Certifying the spin gap of borole in the Hubbard model

The molecule is C₄H₅B, with the SMILES B1C=CC=C1. Its five heavy atoms, numbered in that order, have one π orbital each, and the five bonds are 1–2–3–4–5 and 1–5. The Hamiltonian is H = −t Σ hᵢⱼ + Σ εᵢnᵢ + U Σ nᵢ↑nᵢ↓, where hᵢⱼ = Σσ (c†ᵢσ cⱼσ + h.c.) hops along a bond. Here t = 1 and U = 2, so energies are in units of t. The site energy εᵢ is 2 on boron 1, and 0 elsewhere.

For four π electrons in this finite lattice model, E(S) is the lowest energy with total spin S. Which spin lies lowest, and by how much?

Bounds are rounded outwards (lower ones down, upper ones up). Gaps and percentages come from the rounded numbers.

The Hückel levels are −1.791, −0.618, 0, 1.618 and 2.791, so four free electrons close a shell below a gap of 0.618. Atom by atom, the frontier orbitals are (0, 0.60, 0.37, −0.37, −0.60) at −0.618 and (0.45, 0.45, −0.45, −0.45, 0.45) at 0.

S | multiplets | free electrons | E(S) ≤ (numerical eigenvector)
0 | 50 | −4.82 | −3.354
1 | 45 | −4.20 | −3.104
2 | 5 | −0.79 | −0.791

The trial states suggest Δ = E(1) − E(0) ≈ 0.250, but a positive lower bound on Δ needs a lower bound on E(1) above −3.354. We minimize ⟨H⟩ over moments for which ⟨A†B⟩ is a positive semidefinite matrix, and verify the dual solution in interval arithmetic. The sector enters as ⟨A†Z⟩ = 0 for Z = Σnᵢ − 4 and the total Sᶻ − S and S⁺, which annihilate a multiplet's top state. Operators that lead to an impossible sector are set to annihilate the state. Moments are averaged over the symmetry (2↔5, 3↔4). Rung 0 draws A and B from 1, cᵢσ, nᵢ, nᵢ↑nᵢ↓, cᵢ↑cᵢ↓ and the spins Sᵢ, and each later rung adds a family, all together with adjoints, spin-rotated images and i ↔ j.

rung | added | moments | seconds | E(0) ≥ | E(1) ≥ | Δ ≥ | Δ ≤
0 | – | 46 and 81 | 0.2 | −4.798 | −4.201 | −0.847 | 1.694
1 | nᵢ↓cᵢ↑ on the 5 atoms | 62 and 113 | 0.2 | −3.659 | −3.208 | 0.146 | 0.555
2 | Sᶻᵢcⱼ↑ + S⁻ᵢcⱼ↓ on the 5 bonds | 112 and 220 | 0.3 | −3.414 | −3.138 | 0.216 | 0.310
3 | Sᶻᵢcₖ↑ + S⁻ᵢcₖ↓ on the 5 pairs i, k two bonds apart | 172 and 377 | 0.7 | −3.385 | −3.123 | 0.231 | 0.281
4 | nᵢcⱼ↑ on the 5 bonds | 249 and 544 | 1.9 | −3.375 | −3.106 | 0.248 | 0.271
5 | c†ᵢσ cⱼσ′ and cᵢσ cⱼσ′ on the 5 bonds | 281 and 631 | 2.4 | −3.375 | −3.106 | 0.248 | 0.271
6 | c†ⱼ↓cᵢ↑cᵢ↓ on the 5 bonds | 375 and 827 | 3.9 | −3.361 | −3.105 | 0.249 | 0.257
7 | the spin-½ parts of c†cc, one factor per atom, on the 5 connected triples | 534 and 1270 | 15 | −3.355 | −3.105 | 0.249 | 0.251

Rung 1 is the first to prove Δ > 0, and the last bracket is 0.80% as wide as the expected gap. For the other spins, a certified diagonalization gives E(2) ≥ −0.792. So the ground state is a singlet, and these bounds put every other spin at least 0.249 higher. Here the sectors are small enough for verified Cholesky factorizations of H − E. With the numerical eigenvectors they give −3.3550 ≤ E(0) ≤ −3.3549 and −3.1041 ≤ E(1) ≤ −3.1040, so 0.2508 ≤ Δ ≤ 0.2510. The differences of each rung's two lower bounds, 0.451, 0.276, 0.262, 0.269, 0.269, 0.256 and 0.250 from rung 1 on, are only estimates. At rung 7, a rotation-invariant mixture with only ⟨S²⟩ ≥ 2 has 534 moments and gives E(1) ≥ −3.107, a loss of 0.002. Keeping Sᶻ = 1 but dropping the condition on S⁺ gives −3.105, with no loss at these digits.

Some uncertified moments at rung 7, beside the symmetry-averaged trial states', are:

moment | S = 0, optimum | S = 0, trial | S = 1, optimum | S = 1, trial
⟨Sᶻ₁⟩ | 0.000 | 0.000 | 0.109 | 0.109
⟨Sᶻ₂⟩ | 0.000 | 0.000 | 0.291 | 0.291
⟨Sᶻ₃⟩ | 0.000 | 0.000 | 0.155 | 0.155
⟨h₁₂⟩ | 0.494 | 0.494 | 0.802 | 0.802
⟨h₂₃⟩ | 1.566 | 1.566 | 0.911 | 0.911
⟨h₃₄⟩ | 0.591 | 0.591 | 1.254 | 1.254
electrons per orbital at −1.791 | 1.930 | 1.930 | 1.943 | 1.943
electrons per orbital at −0.618 | 1.760 | 1.761 | 1.006 | 1.006
electrons per orbital at 0.000 | 0.229 | 0.229 | 0.987 | 0.987
electrons per orbital at 1.618 | 0.070 | 0.070 | 0.054 | 0.054